Lehmann's bounds on three ¹A′ levels of He₂H³⁺ (isosceles triangle with apex angle 75°, R = 1.25 bohr)

Two electrons move in the continuum around fixed nuclei: He(1) and H are each a distance R from He(2), at an angle of 75°, where R = 1.25. In atomic units Ĥ = h₁ + h₂ + 1/r₁₂, with h = −∇²/2 − 2/r_He(1) − 2/r_He(2) − 1/r_H. Energies omit the nuclear repulsion, 2/1.25 + 4/1.25 + 2/1.522 ≈ 6.114. The point group is Cs, with He(1) at (0.73, 0, 0), He(2) at (−0.45, −0.42, 0) and H at (−0.55, 0.83, 0). In the sector ¹A′ (totally symmetric), the levels are E₀ ≤ E₁ ≤ …, with each multiplet counted once. Enclose the lowest few together.

Energy bounds are rounded outwards (lower ones and ρ down, upper ones up), and certified gaps are rounded up. Heights above E₀ and their percentages come from the printed bounds.

The states of h below −0.57 are counted by the eigenvalues above 1 of its Birman–Schwinger kernel. Expanding that in 1950 Sturmians, with a bound on the rest, shows that eigenvalue number 31 is at most 0.965, so there are only 30: 20×a′ + 10×a″. Gaussian orbitals |i⟩ approximate those, and 5×a′ + 3×a″ more allow for correlation. Bounds on their residuals prove h ≥ Σ eᵢ|i⟩⟨i| − 0.57(1 − P), where P projects on all 38. These are the main ones used below, with their radius about the centre of charge, their mean inverse distance from each kind of centre (which shows where they sit) and their e:

orbital | √⟨r²⟩ | ⟨1/r_He(1)⟩ | ⟨1/r_He(2)⟩ | ⟨1/r_H⟩ | e
1a′ | 0.873 | 1.41 | 1.59 | 0.84 | −4.773
2a′ | 1.11 | 1.59 | 1.38 | 0.71 | −3.465
3a′ | 1.39 | 0.73 | 0.87 | 1.30 | −2.654
4a′ | 2.2 | 0.60 | 0.66 | 0.50 | −1.835
5a′ | 2.1 | 0.64 | 0.65 | 0.58 | −1.516
6a′ | 2.3 | 0.63 | 0.55 | 0.61 | −1.505

Without repulsion a configuration has its bare energy, the sum of its e. A state with an electron outside P is only known to lie above −4.773 − 0.57 = −5.343, a ceiling on every bound from these orbitals. Bazley's projection restores part of the repulsion: by Cauchy–Schwarz, 1/r₁₂ is at least the operator that is (Q r₁₂ Q)⁻¹ on a set Q of configurations and 0 elsewhere, so that replacement lowers every level.

Alone in Q, a configuration is lifted by 1/⟨r₁₂⟩, which is less than its true ⟨1/r₁₂⟩, while the others stay at their bare energies. The lowest few are:

sector | configuration | bare | ⟨r₁₂⟩ | bare + 1/⟨r₁₂⟩ | ⟨1/r₁₂⟩
¹A′ | (1a′)² | −4.773 − 4.773 = −9.546 | 1.109 | −8.64 | 1.18
¹A′ | 1a′ 2a′ | −4.773 − 3.465 = −8.238 | 0.9959 | −7.23 | 1.36
¹A′ | 1a′ 3a′ | −4.773 − 2.654 = −7.427 | 1.437 | −6.73 | 0.907
¹A′ | (2a′)² | −3.465 − 3.465 = −6.930 | 1.375 | −6.20 | 1.04
¹A′ | 1a′ 4a′ | −4.773 − 1.835 = −6.608 | 2.112 | −6.13 | 0.652
¹A′ | 1a′ 5a′ | −4.773 − 1.516 = −6.289 | 2.042 | −5.80 | 0.640
¹A′ | 1a′ 6a′ | −4.773 − 1.505 = −6.278 | 2.295 | −5.84 | 0.571

That projection supplies a ρ ≤ Eₙ. Take the lowest n Ritz functions ψ of K correlated Gaussians, with upper bounds λ and residuals r = (Ĥ − λ)ψ. If their matrix of (Ĥ − x)(Ĥ − ρ) has k negative eigenvalues, then at least k levels lie between x and ρ, so Eₙ₋ₖ > x. That is Lehmann's bound. Even with half its kinetic energy, h is certified to stay above −6.8. So with T the electrons' kinetic energy and any s > 0, Ĥ + c ≥ (T + s)/2 for c = 13.6 + s/2. Dividing the product by Ĥ + c gives a weighted bound, in which (ρ + c)μ takes the place of ‖r‖² when x is near λ, for a certified μ ≥ 2⟨r|(T + s)⁻¹|r⟩. For comparison, "one by one" estimates the gap from applying that to single functions from the top down, each taking as its ρ the better of the result for the level above and Bazley's bound on it.

¹A′ has 25·26/2 (a′⊗a′) + 13·14/2 (a″⊗a″) = 416 configurations. With Q made from the lowest orbitals:

orbitals | size of Q | E₀ ≥ | E₁ ≥ | E₂ ≥ | E₃ ≥
1 | 1 | −8.645 | −8.238 | −7.427 | −6.930
2 | 3 | −8.613 | −7.427 | −7.233 | −6.608
3 | 6 | −8.603 | −7.229 | −6.720 | −6.608
4 | 7 | −8.599 | −7.229 | −6.720 | −6.608
6 | 16 | −8.578 | −7.218 | −6.715 | −6.278
9 | 31 | −8.574 | −7.189 | −6.709 | −6.124
13 | 55 | −8.570 | −7.188 | −6.688 | −6.122
30 | 265 | −8.560 | −7.175 | −6.679 | −6.112
34 | 331 | −8.552 | −7.148 | −6.667 | −6.086
38 | 416 | −8.513 | −7.097 | −6.658 | −6.059

Take n = 3, ρ = −6.059, s = 2 and c = 14.6. In brackets is each Ritz value's gap to its weighted lower bound, with both rounded outwards:

K | λ₀ | λ₁ | λ₂ | seconds
12 | −8.381 (1.295) | −6.926 (1.993) | −6.458 (1.774) | 0.6
24 | −8.437 (0.163) | −6.978 (1.036) | −6.549 (0.955) | 1.2
48 | −8.452 (0.043) | −7.001 (0.154) | −6.590 (0.361) | 2.8
96 | −8.4559 (0.0088) | −7.007 (0.030) | −6.599 (0.062) | 8.1
192 | −8.4567 (0.0013) | −7.0086 (0.0048) | −6.600 (0.013) | 27
384 | −8.45685 (0.00019) | −7.00884 (0.00074) | −6.6011 (0.0017) | 95

At K = 384, the certified gaps compare with the estimates from the matrix's diagonal alone:

level | ‖r‖²/(ρ − λ) | unweighted gap | μ(ρ + c)/(ρ − λ) | weighted gap | one by one
E₀ | 0.244/2.39785 ≈ 0.10 | 0.11 | 4.88×10⁻⁵·8.541/2.39785 ≈ 0.00017 | 0.00019 | 0.00026
E₁ | 0.315/0.94984 ≈ 0.33 | 0.34 | 8.09×10⁻⁵·8.541/0.94984 ≈ 0.00073 | 0.00074 | 0.0016
E₂ | 0.242/0.5421 ≈ 0.45 | 0.45 | 0.000102·8.541/0.5421 ≈ 0.0016 | 0.0017 | 0.0016

level | leading configurations (uncertified) | best enclosure | height above E₀
E₀ | (1a′)² 97% | [−8.45704, −8.45685] | —
E₁ | 1a′ 2a′ 94% | [−7.00958, −7.00884] | [1.44727, 1.44820] (±0.032%)
E₂ | 1a′ 3a′ 93% | [−6.6028, −6.6011] | [1.85405, 1.85594] (±0.051%)